Thermal correlation of the spin-½ transverse-field Ising model on the chain of linked triangles at T = 4

The infinite chain of linked triangles has sites A, B and C in each cell (x). With a bare letter meaning cell 0, the bonds of type 1 are the translates of A–B, A–C and B–C; those of type 2 are the translates of A–C(−1). Each site has Pauli matrices X, Y, Z, and H is the sum of XᵢXⱼ over bonds of type 1, −(1/2) XᵢXⱼ over bonds of type 2 and −2 Zᵢ over sites. Bound ⟨X₁X₂⟩, where spin 1 is on A and spin 2 is on B, in any equilibrium state at temperature T = 4 that has all of H's symmetries.

Bounds are rounded outwards (lower ones down, upper ones up), unless marked "about". Gaps come from the printed numbers.

In equilibrium no local operator a can lower the free energy, which gives the energy–entropy balance ⟨a†[H,a]⟩/T ≥ ⟨a†a⟩ ln(⟨a†a⟩/⟨aa†⟩). The right side is convex, and so at least its tangent (1 + t)⟨a†a⟩ − c⟨aa†⟩ whenever c ≥ eᵗ.

Number the nearby sites 3 = C, 4 = C(−1). Then [H, X₁] = −4iY₁ and [H, Z₁] = −2iY₁X₂ − 2iY₁X₃ + iY₁X₄, and so on. Symmetry, with complex conjugation, reduces the averages needed below to m₁ = ⟨X₁X₂⟩, m₂ = ⟨Z₁Z₂⟩, m₃ = ⟨Z₂⟩, m₄ = ⟨Y₁Y₂⟩, m₅ = ⟨Z₁⟩, m₆ = ⟨X₁Z₂X₃⟩, m₇ = ⟨X₁X₃⟩, m₈ = ⟨X₁X₂Z₃⟩, m₉ = ⟨Z₁X₂X₄⟩, m₁₀ = ⟨X₁X₄⟩, m₁₁ = ⟨X₂X₄⟩ and m₁₂ = ⟨X₁Z₂X₄⟩. Each inequality is scaled to whole numbers.

For a lower bound:
a = Z₂ − X₁X₂ + Z₁ has ⟨a†a⟩ = 3 + 2m₂, ⟨aa†⟩ = 3 + 2m₂ and ⟨a†[H,a]⟩ = 2m₁ + 2m₃ − 4m₄ + 2m₅ − 2m₆ − 2m₇ − 2m₈ + m₉ + m₁₀, and with t = 0, c = 1 gives 2m₁ + 2m₃ − 4m₄ + 2m₅ − 2m₆ − 2m₇ − 2m₈ + m₉ + m₁₀ ≥ 0.
a = Z₂ − iX₁Y₂ + iY₁X₂ − Z₁ has ⟨a†a⟩ = 4 − 4m₁ − 4m₂ − 4m₄, ⟨aa†⟩ = 4 + 4m₁ − 4m₂ + 4m₄ and ⟨a†[H,a]⟩ = 8 − 8m₁ − 8m₂ − 8m₄ + 2m₁₀ − 2m₁₁, and with t = 1/2, c = 5/3 gives 16 + 64m₁ − 16m₂ + 64m₄ + 3m₁₀ − 3m₁₁ ≥ 0.
a = X₁X₂ − iX₁Y₂ − iY₁X₂ − Y₁Y₂ has ⟨a†a⟩ = 4 + 4m₂ + 4m₃ + 4m₅, ⟨aa†⟩ = 4 + 4m₂ − 4m₃ − 4m₅ and ⟨a†[H,a]⟩ = 32 − 8m₁ + 32m₂ + 32m₃ + 4m₄ + 32m₅ − 4m₆ − 4m₇ − 4m₈ + 2m₁₀ + 2m₁₂, and with t = 2, c = 15/2 gives 52 − 4m₁ + 52m₂ − 68m₃ + 2m₄ − 68m₅ − 2m₆ − 2m₇ − 2m₈ + m₁₀ + m₁₂ ≥ 0.
Stationarity, ⟨[H, Y₁X₂]⟩ = 0, gives 4m₁ − 4m₄ + 2m₅ + 2m₈ − m₉ = 0.
Stationarity, ⟨[H, X₁Y₂]⟩ = 0, gives 2m₁ + m₃ − 2m₄ + m₆ = 0.
Added with weights 66, 13, 4, 70, 139, these make 416 + 1506m₁ − m₃ + 18m₄ − m₆ − 140m₇ − 4m₉ + 109m₁₀ − 39m₁₁ + 4m₁₂ ≥ 0. As no m exceeds 1 in size, m₁ ≥ −122/251, about −0.486.

For an upper bound:
a = Z₂ has ⟨a†a⟩ = 1, ⟨aa†⟩ = 1 and ⟨a†[H,a]⟩ = −4m₁, and with t = 0, c = 1 gives −m₁ ≥ 0.
So m₁ ≤ 0.

Imposing this for every a on k connected sites, at 12 equally spaced t up to ±1.375, with stationarity and positive density matrices on k + 1 sites, is a semidefinite program. Gaps are relative to the size of a 14-site cluster's uncertified −0.17.
k | shapes of k sites | unknown averages | m₁ ≥ | m₁ ≤ | gap | time
1 | 2 | 11 | −0.965 | 0.006 | 571% | 0.4 s
2 | 3 | 36 | −0.268 | −0.095 | 102% | 0.3 s
3 | 3 | 177 | −0.179 | −0.153 | 15% | 3 s

At k = 3, the range is [−0.677, 0.836] without the balance inequalities, [−0.238, −0.150] with only the negative t, [−0.180, −0.125] with only the positive t, and [−0.187, −0.149] with four t up to ±1.125. Leaving out stationarity gives [−0.203, −0.128]. At other temperatures, with the t spaced to suit, it is [−0.060, −0.056] at T = 16, [−0.110, −0.101] at T = 8, [−0.223, −0.172] at T = 2 and [−0.204, −0.160] at T = 1.